Six quantum particles joined as a network of 6 bonds: bounds from springs

Six distinguishable particles of mass 1 move in the one-dimensional continuum at zero total momentum. They are bonded along 13, 14, 15, 23, 24, 46, and H = Σpᵢ²/2mᵢ + Σ_bonds v(r), with ħ = 1. Bound the ground-state energy E for v = ln r and v = r⁶.

Bounds are rounded outwards (lower ones down, upper ones up), and the constants in their formulas in the safe direction. Percentages come from the printed numbers.

If the kinetic energy is at least Σap², with each p conjugate to its bond, then E is at least the sum of the lowest levels e(a) of ap² + v. The naive split divides each particle's 1/2m equally among its bonds. Any springs kr²/2 on the bonds give a split that wastes nothing: if their ground state has ⟨r²⟩ = (1/2)D on a bond, then a = kD²/2 and p = Σₗ⟨rₗ·r⟩pₗ/⟨r²⟩ (optimized Hall–Post). In the tables D, a and e are rounded down in turn, and sums count each bond of a row. For k = 1 the normal modes' z = ω² solve (z − 1)(z − 3)(z³ − 8z² + 17z − 8) = 0, and are 0.657, 1, 2.53, 3, 4.81, so Σω = ΣD ≈ 7.33.
bonds | naive a | D | a
13, 24 | 1/6 + 1/4 = 5/12 | 1.17040 | 0.68491
14 | 1/6 + 1/6 = 1/3 | 1.13042 | 0.63892
15, 46 | 1/6 + 1/2 = 2/3 | 1.32604 | 0.87919
23 | 1/4 + 1/4 = 1/2 | 1.20368 | 0.72442

For v = ln r, scaling gives e(a) ≥ −0.529838 + (ln a)/2. The best springs obey k ∝ 1/D, solved by iteration (0.05 s) and rounded.
bond | naive e | e at k = 1 | tuned k | D | a | e
13 (×2) | −0.9676 | −0.7191 | 0.96 | 1.19967 | 0.69081 | −0.7148
14 | −1.0792 | −0.7539 | 1 | 1.14848 | 0.65950 | −0.7380
15 (×2) | −0.7326 | −0.5943 | 0.76 | 1.50854 | 0.86476 | −0.6025
23 | −0.8765 | −0.6911 | 0.92 | 1.24685 | 0.71513 | −0.6975
Summing over bonds gives E ≥ −5.3561 (naive), −4.0718 (k = 1) and −4.0701 (tuned k). Parabolas α + 3.03 kr²/2 that touch v lie above it, so envelope theory gives Σα + (1/2)Σω ≤ −5.9687 + 3.4460 × √3.03, and E ≤ 0.0298. A Gaussian with variances sD has ⟨H⟩ ≤ 0.86150/s + 3 ln s − 3.0383, so E ≤ −3.7813 at s = 0.287. Write it as exp(−ρ²/4s). Any function of this hyperradius ρ sees at most −0.68920∇² + 6 ln ρ − 7.2272 in 5 dimensions, the operator that reproduces those terms, so E ≤ −3.8723. A sum of 50 Gaussians reaches −3.9993 (13 s).
Thus −4.0701 ≤ E ≤ −3.9993. Relative to ⟨T⟩ = 3, the three splits fall short by 45%, 2.4% and 2.4%, and the envelope misses by 134%. Tuning the springs closes 2% of the gap left at k = 1.

For v = r⁶, scaling gives e(a) ≥ 1.1448 a^(3/4). The best springs obey k ∝ D², solved by iteration (0.04 s) and rounded.
bond | naive e | e at k = 1 | tuned k | D | a | e
13 (×2) | 0.5937 | 0.86189 | 0.88 | 1.24523 | 0.68226 | 0.85939
14 | 0.5022 | 0.81811 | 0.84 | 1.21702 | 0.62207 | 0.80187
15 (×2) | 0.8446 | 1.03942 | 1 | 1.33230 | 0.88751 | 1.04678
23 | 0.6807 | 0.89892 | 0.91 | 1.26852 | 0.73216 | 0.90611
Summing over bonds gives E ≥ 4.0595 (naive), 5.51965 (k = 1) and 5.52032 (tuned k). Parabolas α + 1.63 kr²/2 that touch v lie below it, so envelope theory gives Σα + (1/2)Σω ≥ −1.4979 + 3.5164 × √1.63, and E ≥ 2.9915. A Gaussian with variances sD has ⟨H⟩ ≤ 0.87912/s + 186.54 s³, so E ≤ 5.8878 at s = 0.199. Functions of its hyperradius see at most −0.70330∇² + 0.59220 ρ⁶ in 5 dimensions, so E ≤ 5.7033. A sum of 50 Gaussians reaches 5.5792 (3.3 s).
Thus 5.52032 ≤ E ≤ 5.5792. Relative to the best upper bound, the three splits fall short by 27%, 1.1% and 1.1%, and the envelope misses by 46%. Tuning the springs closes 1% of the gap left at k = 1.